Rydberg blockade on a 13-site patch of the triangular lattice, at detuning Δ = 1.5

13 atoms sit on a triangular grid of spacing 1 (dots are empty):
   .   1   .
 2   3   4   5
   6   7   8
 9  10  11  12
   .  13   .
A radius of 1.3 blockades 24 pairs: 1–3, 1–4, 2–3, 2–6, 3–4, 3–6, 3–7, 4–5, 4–7, 4–8, 5–8, 6–7, 6–9, 6–10, 7–8, 7–10, 7–11, 8–11, 8–12, 9–10, 10–11, 10–13, 11–12, 11–13. No such pair may be doubly excited. In units of half the Rabi frequency, H = −Σ σˣᵢ − Δk on the allowed configurations, where k counts excited atoms and Δ = 1.5. Bound the lowest energy E₀.

Bounds, including those on Hψ/ψ, ⟨k⟩ and the cliques' levels, are rounded outwards (lower ones down, upper ones up). Widths come from the printed bounds.

Keeping the blockade only inside the cliques {1}, {2}, {3,4,7}, {5}, {6,9,10}, {8,11,12}, {13} enlarges the space, which can only lower the energy. Each clique is then a superatom whose drive grows as √size, with lowest level −(1.5 + √(2.25 + 4×3))/2 > −2.638 and −(1.5 + √(2.25 + 4×1))/2 = −2, so E₀ ≥ −3×2.638 − 4×2 = −15.914.

Off-diagonal elements are ≤ 0, so E₀ ≥ min Hψ/ψ for any ψ > 0 (Barta). The N(k) configurations with k excitations leave at most F(k) atoms free to be excited. Take ψ = 1.24ᵏ. Then Hψ/ψ (last column) is lowest for an excited set that leaves the most free:
k | N | such a set | its free atoms | F | −k/1.24 − 1.5k − 1.24F ≥
0 | 1 | {} | {1…13} | 13 | −16.12
1 | 13 | {1} | {2,5…13} | 10 | −14.71
2 | 54 | {1,2} | {5,7…13} | 8 | −14.54
3 | 91 | {1,2,5} | {7,9…13} | 6 | −14.36
4 | 68 | {1,2,5,9} | {7,11,12,13} | 4 | −14.19
5 | 27 | {1,2,5,7,9} | {12,13} | 2 | −14.02
6 | 7 | {1,2,5,7,9,12} | {13} | 1 | −15.08
7 | 1 | {1,2,5,7,9,12,13} | {} | 0 | −16.15
So this ψ gives E₀ ≥ −16.15. From above, ψ = 2.6ᵏ weights the rows by N×6.76ᵏ ≈ 1, 87.9, 2468, 28,111, 142,002, 381,151, 668,003, 645,100. The unrounded weights give ⟨k⟩ ≥ 5.938, so E₀ ≤ −(1.5 + 2/2.6)⟨k⟩ ≤ −13.47.

Now let ψ be any function of k. Barta gives E₀ ≥ −14.49 if every ratio r(k) = ψ(k+1)/ψ(k) has F(k)r(k) ≤ 14.49 − 1.5k − k/r(k−1). Rounding each down:
  r(0) = 14.49/13 → 1.114
  r(1) = (14.49 − 1.5 − 1/1.114)/10 → 1.209
  r(2) = (14.49 − 3 − 2/1.209)/8 → 1.229
  r(3) = (14.49 − 4.5 − 3/1.229)/6 → 1.258
  r(4) = (14.49 − 6 − 4/1.258)/4 → 1.327
  r(5) = (14.49 − 7.5 − 5/1.327)/2 → 1.611
  r(6) = (14.49 − 9 − 6/1.611)/1 → 1.765
and finally 14.49 − 10.5 − 7/1.765 ≈ 0.024 ≥ 0. This is a tridiagonal eigenproblem with squared off-diagonals (k+1)F(k) = 13, 20, 24, 24, 20, 12, 7. Rayleigh's upper bound replaces F(k) by its mean (k+1)N(k+1)/N(k), giving 13, 2²×54/13 ≈ 16.6, 3²×91/54 ≈ 15.2, 4²×68/91 ≈ 12.0, 5²×27/68 ≈ 9.93, 6²×7/27 ≈ 9.33, 7²×1/7 ≈ 7.00.

Or each excited atom brings its own factor:
atoms | neighbours | factor | true occupation ≈
1, 2, 5, 9, 12, 13 | 1: {3,4} | 1.8 | 0.80
3, 4, 6, 8, 10, 11 | 3: {1,2,4,6,7} | 0.3 | 0.001
7 | 7: {3,4,6,8,10,11} | 1.8 | 0.79
Of the 262 configurations, none is worse than the first of these three:
  {3,8,10} excited, none free: −4.5 − 3/0.3 ≥ −14.500
  none excited, all free: −7×1.8 − 6×0.3 ≥ −14.400
  {1,2,5,7,9,12,13} excited, none free: −10.5 − 7/1.8 ≥ −14.389
So E₀ ≥ −14.500, against −16.15 with one factor.

Barta's and Rayleigh's bounds, each optimized separately, with parameters counted after symmetry and widths relative to the 3.51157 that driving provably gains below −10.5:
  ψ(k), from the two tridiagonal eigenvalues (7 parameters): [−14.4864, −13.5000], 28%
  a factor per excited atom (3 parameters): [−14.3960, −14.0110], 11%
  × a function of k (9 parameters): [−14.0681, −14.0112], 1.6%
  × a factor per free atom (11 parameters): [−14.0194, −14.0115], 0.22%
  × pair factors at distance 2 in the blockade graph (16 parameters): [−14.01227, −14.01157], 0.020%
  eigenvector (all 262 configurations): [−14.01158, −14.01157]

Eigenvectors also give E₀ ≥ −12.6506 at Δ = 1.25 and −15.433 at 1.75. By concavity in Δ, the ground state's ⟨k⟩ lies between 4(14.01157 − 12.6506) = 5.44388 and 4(15.433 − 14.01157) = 5.68572.